Three different atoms in a one-dimensional trap

Atoms A, B and C of masses 6, 1 and 6 move on a continuous line, each in a harmonic trap with ħ = ω = 1. Pairs repel by gδ(x − x′), with g(AB) = 0.5, g(AC) = 10 and g(BC) = 5. E is the second level of odd parity of the internal motion, without the centre of mass's ½.

Bounds are rounded outwards (lower ones down, upper ones up). Gaps come from the printed numbers.

In mass-scaled coordinates this is a plane oscillator, where a pair of reduced mass μ makes a δ line of strength γ = g√μ: 0.5√(6/7) = 0.46291 for AB, 10√3 = 17.321 for AC and 5√(6/7) = 4.6291 for BC. Each ordering fills a wedge of angle φ, with cos²φ = (6/7) × 3/6² = 1/14 (74.50°) for BAC, cos²φ = (6/7) × (6/7)/1² = 36/49 (31.00°) for ABC and cos²φ = 3 × (6/7)/6² = 1/14 (74.50°) for ACB. Free levels are 2, 2, 4, 4, 4, 4, 6, 6, …, and hard cores on all three pairs give 1 + 180°/74.50° in ACB, so 2 ≤ E ≤ 3.417.

In the free states with (1, 0) and (0, 1) quanta along and across AB, √π V = 0.46291 × [[1, 0], [0, 0]] + 17.321 × [[1/14, 0.2575], [0.2575, 13/14]] + 4.6291 × [[36/49, −0.4415], [−0.4415, 13/49]] ≈ [[5.101, 2.416], [2.416, 17.312]], with eigenvalues 4.640 and 17.773, so first order estimates 2 + 17.773/√π = 12.027, beyond even the hard-core value.

Weinstein weakens each line by letting it act on only n Hermite modes. With G their free resolvent, each negative eigenvalue of 1/γ + G(ε) is a level lifted above ε. Take ε = 3.19 and the mode x exp(−x²/2), which leaves 1.69 for the motion across. On one line G = Γ(−0.595)/2Γ(−0.095) = 0.1642. Between lines whose directions differ by θ, √π G = Σⱼ C(2j, j) 4⁻ʲ cos²ʲ⁻¹θ (cos²θ − 2j sin²θ)/(2j + 2 − ε):
AB and AC, θ = 74.50°: √(1/14) × [−1/1.19 − (25/28)/0.81 − (153/1568)/2.81 − (55/6272)/4.81 − 0.000733/6.81 + …], so the whole series gives G = −0.2984
AB and BC, θ = 31.00°: √(36/49) × [−1/1.19 + (5/49)/0.81 − (216/2401)/2.81 − (2430/16807)/4.81 − 0.150/6.81 + …], so G = −0.4116
AC and BC, θ = 180° − 74.50°: −√(1/14) × [−1/1.19 − (25/28)/0.81 − (153/1568)/2.81 − (55/6272)/4.81 − 0.000733/6.81 + …], so G = 0.2984.
On AB, AC and BC, 1/γ + G = [[2.1602 + 0.1642, −0.2984, −0.4116], [−0.2984, 0.0577 + 0.1642, 0.2984], [−0.4116, 0.2984, 0.2160 + 0.1642]], with eigenvalues −0.0078, 0.471 and 2.46. Of two free levels under 3.19, one can stay, so E ≥ 3.19. At 3.24, [[2.369, −0.304, −0.392], [−0.304, 0.266, 0.304], [−0.392, 0.304, 0.425]] lifts zero of two, too few.

Rayleigh–Ritz with polynomials in each wedge's polar coordinates gives upper bounds. Gaps are relative to the shift from 2, about 1.23.
n | trial functions | lower | upper | gap | time
1 | hard cores | 3.19 | 3.42 | 19% | 70 ms
2 | 18 | 3.228 | 3.245 | 1.4% | 90 ms
4 | 60 | 3.23042 | 3.23076 | 0.028% | 0.10 s
8 | 126 | 3.230679 | 3.230726 | 0.0038% | 0.17 s
16 | 270 | 3.2307172 | 3.2307246 | 0.00060% | 0.61 s
32 | 432 | 3.2307232 | 3.2307246 | 0.00011% | 1.8 s
So 3.2307232 ≤ E ≤ 3.2307246. Eight modes give 3.230 without AB (whose trial ⟨V⟩ is 0.0002), 2.929 without AC (whose trial ⟨V⟩ is 0.051) and 2.985 without BC (whose trial ⟨V⟩ is 0.117).

The same methods enclose the other low levels of this symmetry.
level | free | bounds (lower at n = 8) | all cores hard
lowest | 2 | [2.793419, 2.793468] | 1 + 180°/74.50° ≈ 3.416 in BAC
third | 4 | [4.481343, 4.481359] | 3 + 180°/74.50° ≈ 5.416 in BAC
fourth | 4 | [4.76475, 4.76491] | 3 + 180°/74.50° ≈ 5.416 in ACB
fifth | 4 | [5.19512, 5.19531] | 1 + 360°/74.50° ≈ 5.832 in BAC
sixth | 4 | [5.527191, 5.527194] | 1 + 360°/74.50° ≈ 5.832 in ACB

Scaling all couplings:
g(AB), g(AC), g(BC) | lower at n = 16 | upper
0.05, 1, 0.5 | 2.5857057 | 2.5857064
0.25, 5, 2.5 | 3.0836877 | 3.0836926
1, 20, 10 | 3.3199414 | 3.3199504
5, 100, 50 | 3.396665 | 3.396676